Bose–Hubbard model on the kagome bilayer at fixed chemical potential: moment bootstrap

Each site of the infinite kagome bilayer (one layer directly above the other) holds any number of bosons, n = b†b. A site has 4 in-plane bonds and 1 interlayer bond.
H = −Σ_in-plane (b_i†b_j + h.c.) − ½ Σ_interlayer (b_i†b_j + h.c.) + 10 Σ n_i(n_i − 1) − 9 Σ n_i.
Bound e, the lowest energy per site over all particle numbers.

Bounds and proved ranges are rounded outwards (lower ends down, upper ends up). Gaps come from the rounded bounds.

For a first lower bound, dropping (b_i − b_j)†(b_i − b_j) ≥ 0 from every bond leaves 10n(n − 1) − (27/2)n on each site. For n = 0, 1, 2, … this convex function starts 0, −27/2, −7, 39/2, so e ≥ −27/2.

Trial states give the upper bounds −9.232 from a mean-field product with ⟨n⟩ = 1.03 and |⟨b⟩| = 0.62; −9.343 from a product of clusters of 3 sites. A pair gas starts from n = 1 everywhere, with energy −9. Exciting a bond to the normalized first-order correction to its two sites costs Δ = 20, with matrix element τ = 2 and 1 on in-plane and interlayer bonds. Let ψ be the square root of a distribution that excites disjoint bonds with weight y² each, y = 0.094 and 0.047. As ψ ≥ 0 and no off-diagonal element of H is positive, other hops can be dropped, and a bond that is excited with probability w adds at most w(Δ − 2τ/y). The monomer–dimer recursion gives w ≥ 0.008292 and 0.002060. With 2 and 1/2 bonds per site that adds at most −0.397, so e ≤ −9.397.

The bootstrap works with the moments of a large periodic lattice's ground state, which stays a ground state when averaged over the space group, complex conjugation and the global phase. Let 1 be a neighbour of site 0 across an in-plane bond and 2 be a neighbour across an interlayer bond, and average over the choices. Then
e = −9⟨n⟩ + 10⟨b†²b²⟩ − 4⟨b₀†b₁⟩ − ½⟨b₀†b₂⟩.
Minimizing this under constraints that the ground state obeys gives a lower bound. For any operators O, the matrix ⟨O†O′⟩ is positive (positivity), and ⟨[H, O]⟩ = 0 (stationarity). As no O can lower the energy, the matrix G(O, O′) = ½⟨O†[H, O′] + O′†[H, O]⟩ is positive too (stability). For example,
G(b, b) = 9⟨n⟩ − 20⟨b†²b²⟩ + 4⟨b₀†b₁⟩ + ½⟨b₀†b₂⟩
G(b†, b†) = −9 + 31⟨n⟩ + 20⟨b†²b²⟩ − 4⟨b₀†b₁⟩ − ½⟨b₀†b₂⟩
G(n, n) = 4⟨b₀†b₁⟩ + ½⟨b₀†b₂⟩
G(b², b²) = −2⟨b†²b²⟩ − 40⟨b†³b³⟩ + 8⟨b₀†²b₀b₁⟩ + ⟨b₀†²b₀b₂⟩
G(b†b², b†b²) = −11⟨b†²b²⟩ − 51⟨b†³b³⟩ − 20⟨b†⁴b⁴⟩ + 8⟨b₀†²b₀b₁⟩ + ⟨b₀†²b₀b₂⟩ + 4⟨b₀†³b₀²b₁⟩ + ½⟨b₀†³b₀²b₂⟩
G(b†², b†²) = 4 + 248⟨n⟩ + 242⟨b†²b²⟩ + 40⟨b†³b³⟩ − 16⟨b₀†b₁⟩ − 2⟨b₀†b₂⟩ − 8⟨b₀†²b₀b₁⟩ − ⟨b₀†²b₀b₂⟩
G(b, b†b²) = −11⟨b†²b²⟩ − 20⟨b†³b³⟩ + 4⟨b₀†²b₀b₁⟩ + ½⟨b₀†²b₀b₂⟩

The first rung is positivity for the operators 1, b₀², b₀³, and b, b† and n on site 0 and its 5 neighbours. Later rungs add stationarity and stability, which grow with the moments in use, and these groups of operators with their adjoints (not counting any that the first rung has):
hops (10 operators): b_i†b_j, n_j on bonds at site 0
far (24 operators): b within two steps
cubics (52 operators): b_i, n_i b_i, n_i b_j, b_i†b_j² on the hops' bonds
pairs (21 operators): b_i², b_i b_j there
quartics (31 operators): b_i†²b_i², b_i†²b_i b_j, n_i n_j there
integers: ⟨O†(n₀ − m)(n₀ − m − 1)O′⟩ is positive, for m = 0…3 and O of degree 2 or less
Each dual certificate is checked in interval arithmetic. Its residual is controlled by a priori bounds ⟨b†ᵏbᵏ⟩ ≤ 1.7, 1.2, 0.41, 0.24, … for k = 1, 2, …, which follow from G(bᵏ, bᵏ) ≥ 0.

Each row keeps the earlier constraints. Where there was a choice, the first column shows the gap that each candidate would leave, and the best was taken. Gaps to −9.397 are relative to the size of the best trial state's retained hopping energy, which is 0.750.
gap if added | added | moments | largest matrix | e ≥ | gap | seconds (other candidates excluded)
– | first rung | 13 | 7 | −13.807 | 588% | 0.03
– | stationarity and stability | 23 | 7 | −13.807 | 588% | 0.03
hops 105%, far 588%, cubics 125%, pairs 588%, quartics 412%, integers 547% | hops | 122 | 17 | −10.186 | 105% | 0.09
far 105%, cubics 83%, pairs 96%, quartics 66%, integers 105% | quartics | 300 | 48 | −9.890 | 66% | 0.3
far 66%, cubics 58%, pairs 66%, integers 63% | cubics | 804 | 48 | −9.831 | 58% | 2
far 45%, pairs 58%, integers 57% | far | 1121 | 48 | −9.736 | 45% | 5
pairs 45%, integers 44% | integers | 1121 | 48 | −9.728 | 44% | 6
– | pairs | 1121 | 48 | −9.726 | 44% | 6
The last rung has 106 stationarity equations. Its gap is 99% without stability, 83%* without quartics, 62% without cubics, 58% without hops, 57% without far, 45% without integers, 45% without stationarity and still 44% without pairs. An asterisk means that the solver stalled short of the optimum, and the entry is the best that was certified with those constraints or some of them.

Some optimal moments of the first and last rungs follow. They are uncertified, and quantities at an optimum use their unrounded values. Extremizing a moment on the last rung, with the energy held below the best trial state's, proves a range for it. A dash marks a first-rung moment that isn't in e, or a range that wasn't calculated.
moment | first rung | last rung | proved range
⟨n⟩ | 1.18 | 1.03 | 0.95 to 1.11
⟨b†²b²⟩ | 0.21 | 0.16 | 0.03 to 0.29
⟨b₀†b₁⟩ | 1.18 | 0.46 | 0.17 to 0.59
⟨b₀†b₂⟩ | 1.175 | 0.406 | –
⟨n₀n₁⟩ | – | 1.036 | –
⟨b†³b³⟩ | – | 0.004 | –
At the last optimum, G(b, b†b²)² ≤ G(b, b) G(b†b², b†b²) reads 0.559² ≤ 8.12 × 0.670. The bounds leave open whether the density is exactly 1. In all, −9.726 ≤ e ≤ −9.397. Fitted to the last rung's moments, the operator A ≈ b₀ + 4.49n₀b₀ − 0.62 Σ_in-plane b_j − 0.32 Σ_interlayer b_j + 0.17n₀ Σ_in-plane b_j + 0.022n₀ Σ_interlayer b_j − 0.39 Σ_in-plane n_j b_j − 0.82 Σ_interlayer n_j b_j has ⟨A†A⟩ = 0.0097 before rounding, against 1.0 for its first term alone, so its square is a nearly tight constraint.

With stationarity, stability, hops, quartics and cubics added, at other chemical potentials:
coefficient of Σ n | e ≥ | trial state's e | ⟨n⟩
1 | −1.15 | −0.92 | 0.35 to 0.70
−4 | −5.01 | −4.49 | 0.72 to 1.03
−14 | −15.45 | −14.94 | 1.04 to 1.48
−19 | −22.66 | −21.92 | 1.33 to 1.81